3-state Potts model on the lattice of corner-sharing octahedra, with J₁, J₂, J₂′, J₃ and J₄

The infinite lattice of corner-sharing octahedra consists of the integer points (x, y, z) with exactly one odd coordinate, with metric R² = x² + y² + z². Each site has one of 3 colours s, and H = Σ J δ(sᵢ, sⱼ), counting each pair once, with couplings labelled by symmetry class.

class | R² | example | pairs per site
1 | 2 | (1,0,0) to (0,1,0) | 4
2 | 4 | (0,1,0) to (2,1,0), ends share 2 class-1 neighbours | 2
2′ | 4 | (−1,0,0) to (1,0,0), ends share 4 class-1 neighbours | 1
3 | 6 | (2,1,0) to (0,0,1) | 8
4 | 8 | (−1,0,0) to (1,2,0), a site at its midpoint | 4

Bound the ground-state energy per site, E₀, for (J₁, J₂, J₂′, J₃, J₄) = (5, −2, 4, 2, 3), (−5, −3, 3, 1, 2), (6, 4, −4, −1, 3) and (3, 1, −2, −1, 1).

With spatial averages P = ⟨δ(sᵢ, sⱼ)⟩, the energy per site is E = 4J₁P₁ + 2J₂P₂ + J₂′P₂′ + 8J₃P₃ + 4J₄P₄. An inequality that holds in every state of a small cluster can be averaged over all the cluster's symmetry images. That makes it a linear constraint on these moments in any configuration, periodic or not. Below, a, b, c, … are the values on a cluster's sites, in order, and brackets give the classes of their pairs. Each step adds a constraint that the last optimum violates, and minimizes E again. The steps were picked from a wider search, with the final certificate known.

For (5, −2, 4, 2, 3), E = 20P₁ − 4P₂ + 4P₂′ + 16P₃ + 12P₄. Term by term, E ≥ −4 at the moments (P₁, P₂, P₂′, P₃, P₄) = (0, 1, 0, 0, 0).
On the rectangle a (0,0,−1), b (0,−1,0), c (2,1,0), d (2,0,1) [ab, cd in class 1; ac, bd in 3; ad, bc in 4], unit weights give ⟨Σ N²⟩ = 4 + 4P₁ + 4P₃ + 4P₄ ≥ 4+1+1, or L₁ = −1 + 2P₁ + 2P₃ + 2P₄ ≥ 0. Here N is the total weight of the sites of one colour, and 3 integers with a given sum have the least Σ N² when as equal as possible. It was −1 at the last optimum; now linear programming gives E ≥ 2 at (0, 1, 0, 0, 1/2).
On the square a (0,−1,0), b (−1,0,0), c (1,0,0), d (0,1,0) [ab, ac, bd, cd in 1; ad, bc in 2′], unit weights give ⟨Σ N²⟩ = 4 + 8P₁ + 4P₂′ ≥ 4+1+1, or L₂ = −1 + 4P₁ + 2P₂′ ≥ 0. It was −1; now E ≥ 4 at (0, 1, 1/2, 0, 1/2).
On a (0,−1,0), b (1,0,0), c (2,1,0), d (0,0,1) [ab, ad, bc, bd in 1; cd in 3; ac in 4], unit weights give ⟨Σ N²⟩ = 4 + 8P₁ + 2P₃ + 2P₄ ≥ 4+1+1, or L₃ = −1 + 4P₁ + P₃ + P₄ ≥ 0. It was −1/2, but (1/6, 1, 1/6, 0, 1/3) still reaches 4.
On the tetrahedron a (2,0,−1), b (0,−1,0), c (0,1,0), d (2,0,1) [ad, bc in 2′; ab, ac, bd, cd in 3], unit weights give ⟨Σ N²⟩ = 4 + 4P₂′ + 8P₃ ≥ 4+1+1, or L₄ = −1 + 2P₂′ + 4P₃ ≥ 0. It was −2/3; now E ≥ 14/3 at (1/6, 1, 1/6, 1/6, 1/6).
On a (0,0,−1), b (0,−1,0), c (1,0,0), d (2,1,0), e (2,0,1) [ab, ac, bc, cd, ce, de in 1; ad, be in 3; ae, bd in 4], unit weights give ⟨Σ N²⟩ = 5 + 12P₁ + 4P₃ + 4P₄ ≥ 4+4+1, or L₅ = −1 + 3P₁ + P₃ + P₄ ≥ 0. It was −1/6; now E ≥ 5 at (1/4, 1, 0, 1/4, 0).
The certificate is E − 5 = L₁ + 2L₄ + 6L₅ + 4(1 − P₂) + 4P₄, in which no term is negative. From above, a search of periodic cells suggests colour 1 at (1,0,0), (1,2,0), (0,0,1), (2,0,1), (0,2,1), (2,2,1), (1,0,2), (1,2,2); colour 2 at (3,0,0), (0,1,0), (2,1,0), (3,2,0), (3,0,2), (0,1,2), (2,1,2), (3,2,2); otherwise colour 3, with periods (4,0,0), (0,4,0), (0,0,4) (24-site cell). Per cell 24 of 96, 48 of 48, 0 of 24, 48 of 192 and 0 of 96 pairs are alike, which matches the optimum, so E₀ = 5.
Relative to the ordering energy (a uniformly random configuration’s energy minus this one’s), 16 − 5 = 11, the gap went 82%, 27%, 9.1%, 9.1%, 3.0%, 0, and dropping one constraint reopens it to 3.0% (L₁), 9.1% (L₄) or 3.0% (L₅). As P₃ = 1/4 + (3/4)L₁ − (1/2)L₅ − P₄, any configuration within ε of E₀ has 1/4 − (1/4)ε ≤ P₃ ≤ 1/4 + (3/4)ε.

For (−5, −3, 3, 1, 2), E = −20P₁ − 6P₂ + 3P₂′ + 8P₃ + 8P₄. With L₁ to L₅, E ≥ −49/2 at (1, 1, 1/2, 0, 0).
On (0,−1,0), (1,0,0), (2,1,0) [ab, bc in 1; ac in 4], weights 1, −1, 1 give ⟨Σ N²⟩ = 3 − 4P₁ + 2P₄ ≥ 1, or L₆ = 1 − 2P₁ + P₄ ≥ 0. It was −1; now E ≥ −33/2 at (1, 1, 1/2, 0, 1).
On (0,1,0), (2,1,0), (0,0,1) [ac in 1; ab in 2; bc in 3], weights −1, 1, 1 give ⟨Σ N²⟩ = 3 − 2P₁ − 2P₂ + 2P₃ ≥ 1, or L₇ = 1 − P₁ − P₂ + P₃ ≥ 0. It was −1; now E ≥ −25/2 at (1/2, 3/4, 0, 1/4, 0).
On the tetrahedron a (−1,0,0), b (1,0,0), c (0,0,1), d (0,2,1) [ac, bc in 1; cd in 2; ab in 2′; ad, bd in 3], weights 1, 1, −1, 1 give ⟨Σ N²⟩ = 4 − 4P₁ − 2P₂ + 2P₂′ + 4P₃ ≥ 1+1, or L₈ = 1 − 2P₁ − P₂ + P₂′ + 2P₃ ≥ 0. It was −1/4; now E ≥ −12 at (1/2, 1, 0, 1/2, 0).
The certificate is E + 12 = 6L₆ + 4L₇ + 2L₈ + P₂′ + 2P₄. Take colour 1 at (1,0,0), (0,1,0), (2,1,0), (1,2,0), (0,0,1), (2,0,1), (0,2,1), (2,2,1), (1,0,2), (0,1,2), (2,1,2), (1,2,2); otherwise colour 2, with periods (4,0,0), (0,4,0), (0,0,4) (24-site cell). Per cell 48 of 96, 48 of 48, 0 of 24, 96 of 192 and 0 of 96 pairs are alike, which matches the optimum, so E₀ = −12.
Relative to the ordering energy, −7/3 + 12 = 29/3, the gap went 129%, 47%, 5.2%, 0, and dropping one constraint reopens it to 62% (L₆), 10% (L₇) or 5.2% (L₈). For general couplings the multipliers are −2J₁ − 4J₃ on L₆, −4J₂ − 8J₃ on L₇, 2J₂ + 8J₃ on L₈, J₂′ − 2J₂ − 8J₃ on P₂′ and 2J₁ + 4J₃ + 4J₄ on P₄. Varying J₂′ alone, the proof holds for J₂′ ≥ 2.

For (6, 4, −4, −1, 3), E = 24P₁ + 8P₂ − 4P₂′ − 8P₃ + 12P₄. With L₁ to L₈, E ≥ −12 at (0, 0, 1, 1, 0).
On (0,−1,0), (2,1,0), (1,0,2) [ac, bc in 3; ab in 4], weights 1, 1, −1 give ⟨Σ N²⟩ = 3 − 4P₃ + 2P₄ ≥ 1, or L₉ = 1 − 2P₃ + P₄ ≥ 0. It was −1; now E ≥ −16/3 at (0, 0, 1, 2/3, 1/3).
On the square a (1,0,0), b (0,1,0), c (2,1,0), d (1,2,0) [ab, ac, bd, cd in 1; ad, bc in 2], unit weights give ⟨Σ N²⟩ = 4 + 8P₁ + 4P₂ ≥ 4+1+1, or L₁₀ = −1 + 4P₁ + 2P₂ ≥ 0. It was −1; now E ≥ −8/3 at (1/6, 1/6, 1, 1/2, 0).
On (−1,0,0), (1,0,0), (1,2,0) [bc in 2; ab in 2′; ac in 4], weights 1, −1, 1 give ⟨Σ N²⟩ = 3 − 2P₂ − 2P₂′ + 2P₄ ≥ 1, or L₁₁ = 1 − P₂ − P₂′ + P₄ ≥ 0. It was −1/6; now E ≥ −2 at (1/6, 1/6, 5/6, 1/2, 0).
The certificate is E + 2 = 4L₉ + 6L₁₀ + 4L₁₁ + 4P₄. Take colour 1 at (1,2,0), (3,2,0), (0,0,1), (2,1,2), (2,3,2), (0,0,3); colour 2 at (0,1,0), (0,3,0), (2,2,1), (1,0,2), (3,0,2), (2,2,3); otherwise colour 3, with periods (4,0,0), (0,4,0), (0,0,4) (24-site cell). Per cell 24 of 96, 0 of 48, 24 of 24, 96 of 192 and 0 of 96 pairs are alike, and the moments are (1/4, 0, 1, 1/2, 0), so E₀ = −2.
Relative to the ordering energy, 32/3 + 2 = 38/3, the gap went 79%, 26%, 5.3%, 0, and dropping one constraint reopens it to 32% (L₉), 26% (L₁₀) or 5.3% (L₁₁). The simpler choice of colour 1 at (0,1,0), (0,3,0), (0,0,1), (0,0,3); colour 2 at (1,0,0), (3,0,0), (2,1,0), (0,1,2); otherwise colour 3, with periods (2,2,2), (2,−2,2), (−2,2,2) (12-site cell) has moments (1/4, 0, 1, 1/4, 0), so the certificate's nonzero term is L₉ = 1/2, and it lies 4·(1/2) = 2 above the lower bound.

For (3, 1, −2, −1, 1), E = 12P₁ + 2P₂ − 2P₂′ − 8P₃ + 4P₄. With L₁ to L₁₁, E ≥ −5 at (0, 1/2, 1, 1, 1).
On (2,1,0), (1,2,0), (0,0,1) [ab in 1; ac, bc in 3], weights 1, 1, −1 give ⟨Σ N²⟩ = 3 + 2P₁ − 4P₃ ≥ 1, or L₁₂ = 1 + P₁ − 2P₃ ≥ 0. It was −1; now E ≥ −34/9 at (1/9, 5/18, 5/6, 5/9, 1/9).
On a (0,−1,0), b (1,0,0), c (2,1,0), d (1,0,2) [ab, bc in 1; bd in 2; ad, cd in 3; ac in 4], weights 1, 1, 1, −1 give ⟨Σ N²⟩ = 4 + 4P₁ − 2P₂ − 4P₃ + 2P₄ ≥ 1+1, or L₁₃ = 1 + 2P₁ − P₂ − 2P₃ + P₄ ≥ 0. It was −1/18; now E ≥ −15/4 at (1/8, 1/4, 7/8, 9/16, 1/8).
On the regular tetrahedron a (−1,0,0), b (1,2,0), c (1,0,2), d (−1,2,2) [ab, ac, bd, cd in 4; ad, bc in a further class 4′, with R² = 8], unit weights give ⟨Σ N²⟩ = 4 + 8P₄ + 4P₄′ ≥ 4+1+1, or −1 + 4P₄ + 2P₄′ ≥ 0. On a (1,0,0), b (0,1,0), c (0,0,1), d (2,2,1), e (2,1,2) [ab, ac, bc, de in 1; ad, ae, bd, ce in 3; be, cd in 4′], weights 1, 1, 1, −1, −1 give ⟨Σ N²⟩ = 5 + 8P₁ − 8P₃ − 4P₄′ ≥ 1, or 1 + 2P₁ − 2P₃ − P₄′ ≥ 0. Adding these two with weights 1 and 2 cancels P₄′ and leaves L₁₄ = 1 + 4P₁ − 4P₃ + 4P₄ ≥ 0. It was −1/4; now E ≥ −11/3 at (1/6, 1/6, 1, 7/12, 1/6).
The certificate is E + 11/3 = (2/3)L₉ + 2L₁₀ + 2L₁₁ + (8/3)L₁₂ + (1/3)L₁₄. Take colour 1 at (2,1,0), (2,3,0), (0,0,1), (1,2,2), (3,2,2), (0,0,3); colour 2 at (1,0,0), (3,0,0), (0,2,1), (2,1,2), (2,3,2), (0,2,3); otherwise colour 3, with periods (4,0,0), (0,4,0), (0,0,4) (24-site cell). Per cell 16 of 96, 8 of 48, 24 of 24, 112 of 192 and 16 of 96 pairs are alike, which matches the optimum, so E₀ = −11/3.
Relative to the ordering energy, 8/3 + 11/3 = 19/3, the gap went 21%, 1.8%, 1.3%, 0, and dropping one constraint reopens it to 13% (L₁₀), 2.1% (L₁₁), 5.3% (L₁₂) or 1.3% (L₁₄). Dropping just L₉ costs nothing. For general couplings the multipliers are (8J₂ + 4J₄ − 8J₁ − 3J₂′ − 8J₃)/3 on L₉, (2J₂ − J₂′)/2 on L₁₀, −J₂′ on L₁₁, (4J₁ − 4J₂ − 8J₃ − 8J₄)/3 on L₁₂ and (4J₁ − 4J₂ + 3J₂′ + 4J₃ + 4J₄)/6 on L₁₄. Varying J₄ alone, the proof holds for 1/2 ≤ J₄ ≤ 2. Above 2 the structure is beaten by colour 1 at (1,2,0), (3,2,0), (0,0,1), (2,1,2), (2,3,2), (0,0,3); colour 2 at (0,1,0), (0,3,0), (2,2,1), (1,0,2), (3,0,2), (2,2,3); otherwise colour 3, with periods (4,0,0), (0,4,0), (0,0,4) (24-site cell), with moments (1/4, 0, 1, 1/2, 0).

The searches whose results were kept took 0.8 s.